A stack of six layers of electrons and holes

Fermions with the Coulomb interaction fill parallel planes, each with density 1/(πr_s²) and a neutralizing background in that plane, with no tunnelling. In Hartree units, we bound the ground-state energy per particle, ε, for d = 0.6, 1 and 2.

Layer | Height z | Charge | r_s | Flavours | Principal masses
1 | 0 | −1 | 0.6 | 2 | 0.5, 1
2 | d | 1 | 0.6 | 2 | 1, 9
3 | 3d | −1 | 1 | 2 | 1
4 | 4d | 1 | 0.8 | 4 | 1
5 | 5d | 1 | 0.6 | 4 | 0.5
6 | 6d | 1 | 1.5 | 2 | 1, 5

Bounds on ε are rounded outwards (lower ones down, upper ones up). Gaps and the trial's gain come from the printed numbers.

A layer with ν flavours has kinetic energy at least t = 1/(ν m r_s²), and its Fermi sea has the exchange energy −8/(3π√ν r_s), with m the masses' geometric mean and exchange reduced by the ellipse. From above, each layer is independently a sea, a polarized sea or a crystal (a polarized determinant of Gaussians on a triangular lattice). Let x be its share of the particles.

Layer | Share x | t | Exchange | Best state | Kinetic | Potential
1 | 400/1633 | 1.96419 | −0.993 | sea | 1.9642 | −0.9929
2 | 400/1633 | 0.46296 | −0.930 | sea | 0.4630 | −0.9297
3 | 144/1633 | 0.50000 | −0.600 | sea | 0.5000 | −0.6002
4 | 225/1633 | 0.39062 | −0.531 | sea | 0.3906 | −0.5305
5 | 400/1633 | 1.38889 | −0.707 | sea | 1.3889 | −0.7074
6 | 64/1633 | 0.09938 | −0.385 | polarized | 0.1988 | −0.5438
So Σxt = 1.0365 and ε ≤ 0.249.

From below (Onsager, Lieb–Narnhofer), smear each charge of layer i, and its background, over a ball of radius Rᵢ, and let zᵢⱼ be the layers' distances. By Newton's theorem that can only lower repulsion, and leaves attraction alone if Rᵢ + Rⱼ ≤ zᵢⱼ. The smeared energy is positive, once the self-energies 3x/(5R) are added. A sheet's potential is −2πn|z|, so unsmearing the backgrounds costs xᵢ⟨|zᵢⱼ + h − h′| − zᵢⱼ⟩/r_s,j² for each ordered pair of layers, h and h′ being heights in their balls. Within a layer that's 18xR/(35r_s²). For hollow shells 3/5 and 18/35 become 1/2 and 2/3.

d = 0.6 | 1 | 2 | 3 | 4 | 5 | 6
R | 0.3 | 0.3 | 0.28 | 0.32 | 0.61 | 0.82
R/r_s | 0.50 | 0.50 | 0.28 | 0.40 | 1.0 | 0.55
self-energy | 0.4899 | 0.4899 | 0.1890 | 0.2583 | 0.2409 | 0.0287
own background | 0.1050 | 0.1050 | 0.0127 | 0.0354 | 0.2135 | 0.0073
Opposite charges about touch for 1–2 (0.3 + 0.3 ≤ 0.6) and 3–4 (0.28 + 0.32 ≤ 0.6). The overlap 5–6 (0.61 + 0.82 > 0.6) costs 0.0082 and 4–5 (0.32 + 0.61 > 0.6) costs 0.0022. So ε ≥ 1.0365 − 1.6967 − 0.4789 − 0.0104, which certifies −1.150.

d = 1 | 1 | 2 | 3 | 4 | 5 | 6
R | 0.5 | 0.5 | 0.48 | 0.52 | 0.64 | 1.08
R/r_s | 0.83 | 0.83 | 0.48 | 0.65 | 1.1 | 0.72
self-energy | 0.2939 | 0.2939 | 0.1102 | 0.1590 | 0.2296 | 0.0218
own background | 0.1750 | 0.1750 | 0.0218 | 0.0576 | 0.2240 | 0.0097
Opposite charges about touch for 1–2 (0.5 + 0.5 ≤ 1) and 3–4 (0.48 + 0.52 ≤ 1). The overlap 5–6 (0.64 + 1.08 > 1) costs 0.0024. The remaining overlap 4–5 costs less than 0.0001. So ε ≥ 1.0365 − 1.1084 − 0.6631 − 0.0025, which certifies −0.738.

d = 2 | 1 | 2 | 3 | 4 | 5 | 6
R | 0.65 | 0.65 | 1.08 | 0.86 | 0.65 | 1.61
R/r_s | 1.1 | 1.1 | 1.1 | 1.1 | 1.1 | 1.1
self-energy | 0.2261 | 0.2261 | 0.0490 | 0.0961 | 0.2261 | 0.0146
own background | 0.2275 | 0.2275 | 0.0490 | 0.0952 | 0.2275 | 0.0144
Opposite charges about touch for 3–4 (1.08 + 0.86 ≤ 2). The overlap 5–6 costs less than 0.0001. So ε ≥ 1.0365 − 0.8380 − 0.8411 − 0.0001, which certifies −0.643.

ε ≥ | d = 0.6 | d = 1 | d = 2
equal shells | −1.103 (R = 0.3) | −0.751 (R = 0.5) | −0.739 (R = 0.56)
unequal shells | −1.010 | −0.741 | −0.709
unequal balls | −1.150 | −0.738 | −0.643
best gap/0.788, the trial's gain over Σxt | 160% | 125% | 113%